The magnetization curve of the spin-½ Heisenberg dimerized J₁–J₂ chain

Each cell n ∈ ℤ has spins aₙ and bₙ of length ½ (ħ = 1), and

H = H₀ − h Sᶻ_total, with H₀ = Σₙ [aₙ·bₙ + 0.5 bₙ·aₙ₊₁ + 0.25 (aₙ·aₙ₊₁ + bₙ·bₙ₊₁)].

Bound M, the ground state's Sᶻ per cell, for h ≥ 0.

Bounds on energies, M and h are rounded outwards (lower ones down, upper ones up). Widths come from the printed bounds.

Let e(h) be the ground-state energy per cell. At h = 0.8, the translates of

K = 0.4 a₁·b₁ + 0.6 a₂·b₂ + 0.4 b₁·a₂ + 0.1 b₂·a₃ + 0.1 a₁·a₂ + 0.15 a₂·a₃ + 0.25 b₁·b₂ − 0.3 aᶻ₁ − 0.5 aᶻ₂ − 0.4 bᶻ₁ − 0.4 bᶻ₂

add up to H. The lowest sectors of K begin at −0.763 for total Sᶻ = −½ (10 states), −0.769 for ½ (10), −0.724 for 3/2 (5) and −0.3 for 5/2 (1). So e(0.8) ≥ −0.769.

Below, L ≤ e comes in the same way from clusters of up to nine spins, with the best added operator that cancels between translates. These are separate certificates, which are not printed, and L(0.8) = −0.75001 improves on the bound from K. A matrix-product state with ⟨H₀⟩ ≤ ε and magnetization m (both rounded safely) gives e ≤ U = ε − hm, rounded up. Reversing all spins shows that M ≥ 0 for h > 0. A ground state at h is a trial state at h′, so (h′ − h)M ≤ U(h) − L(h′), and the best h′ on each side gives the last column. A cluster certificate proves M = 1 for h > 1.563.

h | ε | m | U | L | proved M
0 | −0.74999 | 0 | −0.74999 | −0.75001 | within ±0.00003
0.2 | −0.74999 | 0 | −0.74999 | −0.75001 | 0 to 0.00004
0.4 | −0.74999 | 0 | −0.74999 | −0.75001 | 0 to 0.00005
0.6 | −0.74999 | 0 | −0.74999 | −0.75001 | 0 to 0.00010
0.8 | −0.74999 | 0 | −0.74999 | −0.75001 | 0 to 0.20
1 | −0.4662 | 0.3197 | −0.7859 | −0.7888 | 0.17 to 0.40
1.2 | −0.30256 | 0.46728 | −0.86329 | −0.86415 | 0.37 to 0.50
1.4 | −0.26307 | 0.5 | −0.96307 | −0.9632 | 0.49 to 0.69
1.6 | 0.5 | 1 | −1.1 | −1.1 | 1

The trial energy −0.74999 exceeds L(0.8) by at most 0.00002, so M ≤ 0.00002/(0.8 − h) below 0.8. For 0 < h ≤ 0.6, this keeps M within 0 to 0.00010. The trial state at h = 0 has, averaged over n, ⟨aₙ·bₙ⟩ = −0.750, ⟨bₙ·aₙ₊₁⟩ = 0.000, ⟨aₙ·aₙ₊₁⟩ = 0.000 and ⟨bₙ·bₙ₊₁⟩ = 0.000.

At h = 0.4, the rows 0 and 0.8 give (−0.75001 + 0.74999)/0.4 ≤ M ≤ (−0.74999 + 0.75001)/0.4. That interval depends on the cluster (a run of sites in the order a₁, b₁, a₂, …) as follows. The row a₁…a₃ beats the −0.769 of K on the same cluster, because K has only simple weights and no other added operator.

best of up to three clusters of each length, by the sum of both L | L(0) | L(0.8) | M(0.4) | width, as a part of saturation | time
a₁…b₂ | −0.75001 | −0.761 | 0 to 0.028 | 2.8% | 0.04 s
a₁…a₃ | −0.75001 | −0.75001 | 0 to 0.00005 | 0.0050% | 0.07 s

The rounded table can't prove an exactly flat plateau, but it limits how wide one can be. A state of magnetization M has ⟨H₀⟩ ≥ L + hM for every row of the first table. To be a ground state it must lie at or below every trial energy, which is possible only between the fields listed here for chosen values of M.

M | ⟨H₀⟩ ≥ | lowest h | highest h
0 | −0.75001 | 0 | (−0.4662 + 0.75001)/0.3197 ≤ 0.89
1/2 | −0.2632 | (−0.2632 + 0.30256)/(0.5 − 0.46728) ≥ 1.20 | (0.5 + 0.2632)/(1 − 0.5) ≤ 1.53